Temple and Schur bounds for Mn₂Cu₂ as a triangle with a dangling site

Sites 1, 4 are Mn²⁺ (s = 5/2); sites 2, 3 are Cu²⁺ (s = 1/2). H = Σ J Sᵢ·Sⱼ over 4 bonds (model values, cm⁻¹):
J = 30 on 1–2
J = 20 on 1–3
J = 15 on 2–3
J = 10 on 3–4
Bound E(S), the lowest energy of total spin S, and find the ground state's spin.

Bounds are rounded outwards (lower ones down, upper ones up), and the squared elements w and the terms of Schur's sum are rounded up. Errors and differences come from the printed numbers.

With S(…) summing spins, H is H₀ = 30 S₁·S₂ + 15 S(1,2,4)·S₃ plus V = 5 S₁·S₃ − 5 S₃·S₄. If S(1,2) and S(1,2,4) have spins a and b, H₀ has Kambe's levels ε = 15 a(a+1) − 7.5 b(b+1) + 7.5 S(S+1) − 148.125. Piece by piece,
  5 S₁·S₃ ≥ −5×(1/2)×(5/2 + 1) = −8.75
  −5 S₃·S₄ ≥ −5×(1/2)×(5/2) = −6.25
So V ≥ −8.75 − 6.25 = −15.

By Weyl, a sector's nth level is at least its nth ε − 15; ρ is this bound for n = 2. Its first Kambe state has ⟨H⟩ = η ≥ E, where each bond of V adds J × projection factors × the dot product of the groups it joins. V's squared elements w to other states follow from 6j symbols, and only nonzero ones are listed. Temple gives E ≥ η − Σw/(ρ − η) if η < ρ. The Schur complement gives E ≥ L if L < ρ and Σ w/(ε − 15 − L) ≤ η − L.

S = 4, 4 multiplets: (a, b) = (2, 9/2) at ε = −93.75, (2, 7/2) at −26.25, (3, 9/2) at −3.75, (3, 7/2) at 63.75.
  η = −93.75 + 5×(14/27)×(−11/4) − 5×(5/9)×(−11/4) = −5035/54, between −93.241 and −93.24, and ρ = −41.25.
  To (2, 7/2) at −26.25: w = (7×5 + 6×5)²×25/1458 < 72.45
  To (3, 9/2) at −3.75: w = 5²×275/11664 < 0.5895
  To (3, 7/2) at 63.75: w = 5²×5/1458 < 0.08574
  Temple: E ≥ −93.241 − 73.12524/51.99 ≥ −94.65.
  Schur: L = −94.61 works, as 72.45/53.36 + 0.5895/75.86 + 0.08574/143.36 ≤ 1.358 + 0.008 + 0.001 = 1.367 ≤ 1.369.

S = 3, 4 multiplets: (a, b) = (2, 7/2) at ε = −86.25, (2, 5/2) at −33.75, (3, 7/2) at 3.75, (3, 5/2) at 56.25.
  η = −86.25 + 5×(13/27)×(−9/4) − 5×(37/63)×(−9/4) = −7145/84, between −85.06 and −85.059, and ρ = −48.75.
  To (2, 5/2) at −33.75: w = (7×5 + 6×5)²×3/98 < 129.4
  To (3, 7/2) at 3.75: w = 5²×20/441 < 1.134
  To (3, 5/2) at 56.25: w = 5²×1/98 < 0.2552
  Temple: E ≥ −85.06 − 130.7892/36.309 ≥ −88.67.
  Schur: L = −88.35 works, as 129.4/39.6 + 1.134/77.1 + 0.2552/129.6 ≤ 3.268 + 0.015 + 0.002 = 3.285 ≤ 3.29.

S = 2, 4 multiplets: (a, b) = (2, 5/2) at ε = −78.75, (2, 3/2) at −41.25, (3, 5/2) at 11.25, (3, 3/2) at 48.75.
  η = −78.75 + 5×(2/5)×(−7/4) − 5×(23/35)×(−7/4) = −76.5, and ρ = −56.25.
  To (2, 3/2) at −41.25: w = (7×5 + 6×5)²×1/25 = 169
  To (3, 5/2) at 11.25: w = 5²×27/400 = 1.6875
  To (3, 3/2) at 48.75: w = 5²×1/50 = 0.5
  Temple: E ≥ −76.5 − 171.1875/20.25 ≥ −84.96.
  Schur: L = −82.88 works, as 169/26.63 + 1.6875/79.13 + 0.5/116.63 ≤ 6.347 + 0.022 + 0.005 = 6.374 ≤ 6.38.

S = 1, 4 multiplets: (a, b) = (2, 3/2) at ε = −71.25, (2, 1/2) at −48.75, (3, 3/2) at 18.75, (3, 1/2) at 41.25.
  η = −71.25 + 5×(7/45)×(−5/4) − 5×(13/15)×(−5/4) = −2405/36, between −66.806 and −66.805, and ρ = −63.75.
  To (2, 1/2) at −48.75: w = (7×5 + 6×5)²×7/162 < 182.6
  To (3, 3/2) at 18.75: w = 5²×8/81 < 2.47
  To (3, 1/2) at 41.25: w = 5²×5/162 < 0.7717
  Temple: E ≥ −66.806 − 185.8417/3.055 ≥ −127.64, worse than Weyl's −86.25.
  Schur: L = −78.9 works, as 182.6/15.15 + 2.47/82.65 + 0.7717/105.15 ≤ 12.053 + 0.03 + 0.008 = 12.091 ≤ 12.094.

Diagonalization certifies −94.32273 ≤ E(4) ≤ −94.32272. Errors from that upper end, relative to η − E ≈ −93.24 + 94.32272 = 1.08272, with Schur and Ritz keeping the lowest Kambe states exactly:
  Weyl: ≥ −108.75 (1333%)
  Temple: ≥ −94.65 (30%)
  1 state: ≥ −94.61 (27%), ≤ −93.24 (100%)
  2 states: ≥ −94.32311 (0.036%), ≤ −94.3196 (0.29%)
  3 states: ≥ −94.32278 (<0.01%), ≤ −94.32234 (0.035%)

For other spins Weyl gives E(0) ≥ −78.75 from (2, 1/2), E(5) ≥ −33.75 from (2, 9/2), E(6) ≥ 63.75 from (3, 11/2). So S = 4 is lowest, by between −88.35 + 94.32272 = 5.97272 and −85.059 + 94.32273 = 9.26373 cm⁻¹.